Hydrogen in a lens-shaped cavity and an electric field

Hard paraboloids keep an electron to r + z < 4 and r − z < 4, with H = −½∇² − 1/r + z, in atomic units. Enclose E, the lowest level with L_z = 1, in the 3D continuum.

Bounds are rounded outwards (lower ones down, upper ones up), as are the least and greatest ratios before they are added. Gaps come from the printed numbers.

The cavity runs from z = −2 to 2, so the free atom gives E ≥ −0.125 − 2.

With ξ = r + z, η = r − z and ψ = (x + iy) f(ξ)g(η), r(H − ε)ψ/ψ = α(ξ) + β(η) − 1, where
  αf = −ξf″ − 2f′ + (0.25ξ² − ½εξ)f,
  βg = −ηg″ − 2g′ + (−0.25η² − ½εη)g.
For positive f and g that vanish at the wall, min α + min β ≥ 1 proves E ≥ ε, and max α + max β ≤ 1 proves E ≤ ε, since (H − ε)ψ/ψ then has one sign (Barta). Put ξ = 4t in f and η = 4t in g, with derivatives in t from now on. When a quotient's numerator and denominator are expanded in t^j(1 − t)^(n − j), it is a weighted mean of the ratios of their coefficients.

At ε = 0.34:
  αf = −0.25t f″ − 0.5f′ − (0.68t − 4t²)f, and a finite α needs f″(1) = −2f′(1),
  f = (1 − t)(26 − 36t + 2t² + 33t³ − 29t⁴ + 10t⁵ − t⁶) = 26 − 62t + 38t² + 31t³ − 62t⁴ + 39t⁵ − 11t⁶ + t⁷,
  α = (31 − 43.68t + 9.48t² + 45.64t³ − 115.94t⁴ + 165.72t⁵ − 122.8t⁶ + 40.68t⁷ − 4t⁸)/(26 − 36t + 2t² + 33t³ − 29t⁴ + 10t⁵ − t⁶),
  with ratios 31/26 ≈ 1.1923, 204.32/172 ≈ 1.1879, 571.72/478 ≈ 1.1961, 921.24/745 ≈ 1.2366, 895.66/726 ≈ 1.2337, 555.16/460 ≈ 1.2069, 228.04/187 ≈ 1.2195, 55.8/45 ≈ 1.2400, 6.1/5 ≈ 1.2200.
  βg = −0.25t g″ − 0.5g′ − (0.68t + 4t²)g, and a finite β needs g″(1) = −2g′(1),
  g = (1 − t)(3 + 4t + t² + 3t³ − 10t⁴ + 4t⁵) = 3 + t − 3t² + 2t³ − 13t⁴ + 14t⁵ − 4t⁶,
  β = (−0.5 + 1.96t − 16.72t² + 46.32t³ − 48.04t⁴ − 5.2t⁵ + 37.28t⁶ − 16t⁷)/(3 + 4t + t² + 3t³ − 10t⁴ + 4t⁵),
  with ratios −0.5/3 ≈ −0.1667, −1.54/25 ≈ −0.0616, −15.46/88 ≈ −0.1757, −25.38/173 ≈ −0.1467, −8.26/197 ≈ −0.0419, −19.7/125 ≈ −0.1576, −7.3/40 ≈ −0.1825, −0.9/5 ≈ −0.1800.
Since 1.187 − 0.183 > 1, E ≥ 0.34.

At ε = 0.44:
  αf = −0.25t f″ − 0.5f′ − (0.88t − 4t²)f,
  f = (1 − t)(15 − 20t + 20t³ − 18t⁴ + 7t⁵ − t⁶) = 15 − 35t + 20t² + 20t³ − 38t⁴ + 25t⁵ − 8t⁶ + t⁷,
  α = (17.5 − 25.7t + 5.1t² + 37.5t³ − 87.6t⁴ + 109.84t⁵ − 78.16t⁶ + 28.88t⁷ − 4t⁸)/(15 − 20t + 20t³ − 18t⁴ + 7t⁵ − t⁶),
  with ratios 17.5/15 ≈ 1.167, 114.3/100 ≈ 1.143, 315.2/280 ≈ 1.126, 508.4/440 ≈ 1.155, 501.9/432 ≈ 1.162, 316.94/275 ≈ 1.153, 127.56/112 ≈ 1.139, 29.88/27 ≈ 1.107, 3.36/3 ≈ 1.120.
  βg = −0.25t g″ − 0.5g′ − (0.88t + 4t²)g,
  g = (1 − t)(5 + 7t + 5t² − 3t³ − 5t⁴ − 3t⁵ + 3t⁶) = 5 + 2t − 2t² − 8t³ − 2t⁴ + 2t⁵ + 6t⁶ − 3t⁷,
  β = (−1 − 2.4t − 0.16t² + 3.6t³ + 3.64t⁴ − 25.6t⁵ + 22.64t⁶ + 9.36t⁷ − 12t⁸)/(5 + 7t + 5t² − 3t³ − 5t⁴ − 3t⁵ + 3t⁶),
  with ratios −1/5 ≈ −0.200, −10.4/47 ≈ −0.221, −44.96/194 ≈ −0.232, −103.76/454 ≈ −0.229, −134.76/650 ≈ −0.207, −118.24/572 ≈ −0.207, −77.12/296 ≈ −0.261, −15.36/81 ≈ −0.190, −1.92/9 ≈ −0.213.
Since 1.17 − 0.18 < 1, E ≤ 0.44.

Polynomials fitted to flatten α and β do better, and are checked exactly. Numerical solutions guide the fits and each ε. The ranges are taken at ε ≈ E, and gaps are relative to the rise 0.516 above the free level. Degree 2 gave no enclosure.
degree | range of α | range of β | lower | upper | relative gap | seconds
3 | 0.42 | 1.3 | −0.7 | 0.8 | 2.9 | 0.1
4 | 0.15 | 0.40 | 0.23 | 0.75 | 1.0 | 0.2
6 | 0.011 | 0.020 | 0.380 | 0.402 | 0.043 | 0.1
8 | 6.0e-4 | 0.0012 | 0.3904 | 0.3918 | 0.0027 | 0.1
11 | 1.6e-6 | 3.9e-6 | 0.3911184 | 0.3911223 | 7.6e-6 | 0.2
15 | 2.3e-10 | 1.4e-10 | 0.39112037951 | 0.39112037978 | 5.2e-10 | 0.3
α and β approach the separation constants 1.175 and −0.175 (uncertified).

Varying the coefficient of z:
coefficient of z | lower | upper
−1 | 0.39112 | 0.39113
0 | 0.59349 | 0.59350
1 | 0.39112 | 0.39113
2 | −0.14833 | −0.14832
E is concave in that coefficient, so at 1 the chords give −0.54 ≤ ⟨z⟩ ≤ −0.20.